Freezing one spin at a time: a lower bound for the dianion of pyracylene in the Hubbard model

The neutral parent is C₁₄H₈, with the SMILES C1=Cc2ccc3c4c(ccc1c24)C=C3. Its 14 carbons, numbered in that order, have one π orbital each, and the 17 bonds are 1–2–…–12, 13–14, 1–11, 3–12, 6–14, 7–12 and 8–13. The Hamiltonian is H = −t Σ hᵢⱼ + U Σ nᵢ↑nᵢ↓, where hᵢⱼ = Σσ (c†ᵢσ cⱼσ + h.c.) hops along a bond. Here t = 1 and U = 3, so energies are in units of t.

We bound E₀, the lowest energy of this finite lattice model with 16 π electrons, from below using only 14×14 matrices.

Bounds are rounded outwards (lower ones down, upper ones up), unless marked “about”. Gaps and percentages come from the printed numbers.

The Hückel levels are −2.562, −2, −1.732, −1 (three times), −0.414, 0, 1 (twice), 1.562, 1.732, 2 and 2.414, so 16 free electrons close a shell below a gap of 1.000. Minimizing the one-body part and the interaction separately gives about −13.42. From above, the best determinant found, which breaks spin symmetry with |n↑ − n↓| up to 0.45, gives −5.729 and a matrix-product state of bond dimension 200 gives E₀ ≤ −7.407, a correlation energy of 1.678.

Every multiplet has a state with eight electrons of each spin. Write H = H↑ + H↓, where H↑ has the up spins' one-body terms and half of the interaction. The down electrons don't move in H↑ (a Falicov–Kimball model), so its minimum is found by freezing them on eight atoms, raising those by 1.5, and filling the lowest eight levels. H↓ has the same minimum. There are 3,003 patterns, in 777 symmetry classes, and all were bounded in interval arithmetic in 0.09 s. These are the lowest eight and the highest two. A bond is cut if just one of its ends holds a frozen electron.

frozen on | equivalent patterns | bonds cut | moving electrons there | energy ≥
{1, 3, 4, 6, 7, 8, 10, 12} | 4 | 11 | 3.23 | −3.9573
{1, 3, 4, 6, 8, 10, 11, 12} | 4 | 11 | 3.21 | −3.9532
{2, 3, 4, 6, 7, 8, 10, 12} | 4 | 9 | 3.23 | −3.9383
{1, 2, 4, 6, 7, 8, 10, 12} | 2 | 12 | 3.28 | −3.9175
{1, 3, 4, 6, 8, 9, 10, 12} | 4 | 12 | 3.27 | −3.9174
{1, 3, 4, 5, 6, 8, 10, 12} | 4 | 12 | 3.27 | −3.9154
{1, 2, 3, 4, 6, 8, 10, 12} | 4 | 12 | 3.27 | −3.9132
{2, 4, 5, 6, 7, 8, 10, 12} | 4 | 10 | 3.28 | −3.9049
{1, 2, 3, 4, 5, 6, 13, 14} | 2 | 4 | 3.85 | −3.2837
{1, 2, 3, 4, 5, 8, 13, 14} | 4 | 6 | 3.89 | −3.2645

With {1, 3, 4, 6, 7, 8, 10, 12} frozen, the filled levels are −1.719, −1.414, −1.040, −0.666, −0.431, 0.123, 0.444 and 0.746, and the next is 1.892. Before rounding, the filled levels add up to the table's first energy, so E₀ ≥ 2×(−3.9573) = −7.9146. That closes 92% of the distance from −13.42 to the upper bound and leaves 30% of the correlation energy.

Nothing yet makes the frozen and the moving electrons share one density, as the two spins do at Sᶻ = 0 in any multiplet. Adding Σ wᵢ(nᵢ↑ − nᵢ↓) to H↑ and subtracting it from H↓ leaves H unchanged, and keeps the halves mirror images. A moving electron now pays wᵢ and a frozen one −wᵢ. The table gives mean densities per spin and atom for the pattern above, each rounded on its own, and tuned values of w, with w₁ = 0.

equivalent atoms | frozen | moving | trial state | w
1, 2, 13, 14 | 1/4 | 0.69 | 0.59 | 0
3, 6, 8, 11 | 3/4 | 0.51 | 0.59 | −0.05
4, 5, 9, 10 | 1/2 | 0.55 | 0.54 | −0.02
7, 12 | 1 | 0.48 | 0.56 | −0.06

lowest patterns now | bonds cut | filled levels' sum ≥ | Σw over the pattern | energy ≥
{1, 2, 4, 6, 8, 10, 12, 13} | 15 | −4.0768 | −0.2 | −3.8768
{1, 2, 4, 5, 6, 8, 10, 12} | 13 | −4.0957 | −0.22 | −3.8757
{1, 2, 3, 4, 6, 8, 10, 12} | 12 | −4.1253 | −0.25 | −3.8753
{1, 3, 4, 6, 7, 9, 12, 13} | 12 | −4.1299 | −0.26 | −3.8699
{1, 2, 4, 6, 7, 8, 10, 12} | 12 | −4.1298 | −0.26 | −3.8698
{1, 3, 5, 6, 7, 9, 10, 13} | 13 | −4.0894 | −0.22 | −3.8694

So E₀ ≥ 2×(−3.8768) = −7.7536, and the gap shrinks by 32%, to 21% of the correlation energy. For other U and electron numbers N the same steps give:

U | N | a lowest pattern at w = 0 | bonds cut | E₀ ≥ | with tuned w | E₀ ≤ (determinant)
−4 | 16 | {1, 2, 4, 6, 8, 10, 12, 13} | 15 | −42.204 | −42.084 | −39.139
0.5 | 16 | {3, 4, 5, 6, 7, 9, 10, 12} | 6 | −17.235 | −17.199 | −17.125
2 | 16 | {1, 3, 4, 6, 7, 8, 10, 12} | 11 | −11.321 | −11.237 | −10.257
4 | 16 | {1, 3, 4, 6, 8, 10, 11, 12} | 11 | −4.834 | −4.596 | −1.720
8 | 16 | {2, 3, 4, 6, 7, 8, 10, 12} | 9 | 5.631 | 6.010 | 9.724
16 | 16 | {2, 3, 4, 6, 7, 8, 11, 12} | 8 | 23.229 | 23.691 | 27.121
3 | 14 | {2, 4, 6, 7, 9, 11, 13} | 15 | −11.932 | −11.927 | −9.390
3 | 18 | {1, 3, 4, 5, 6, 7, 8, 11, 12} | 6 | −2.624 | −2.224 | −0.457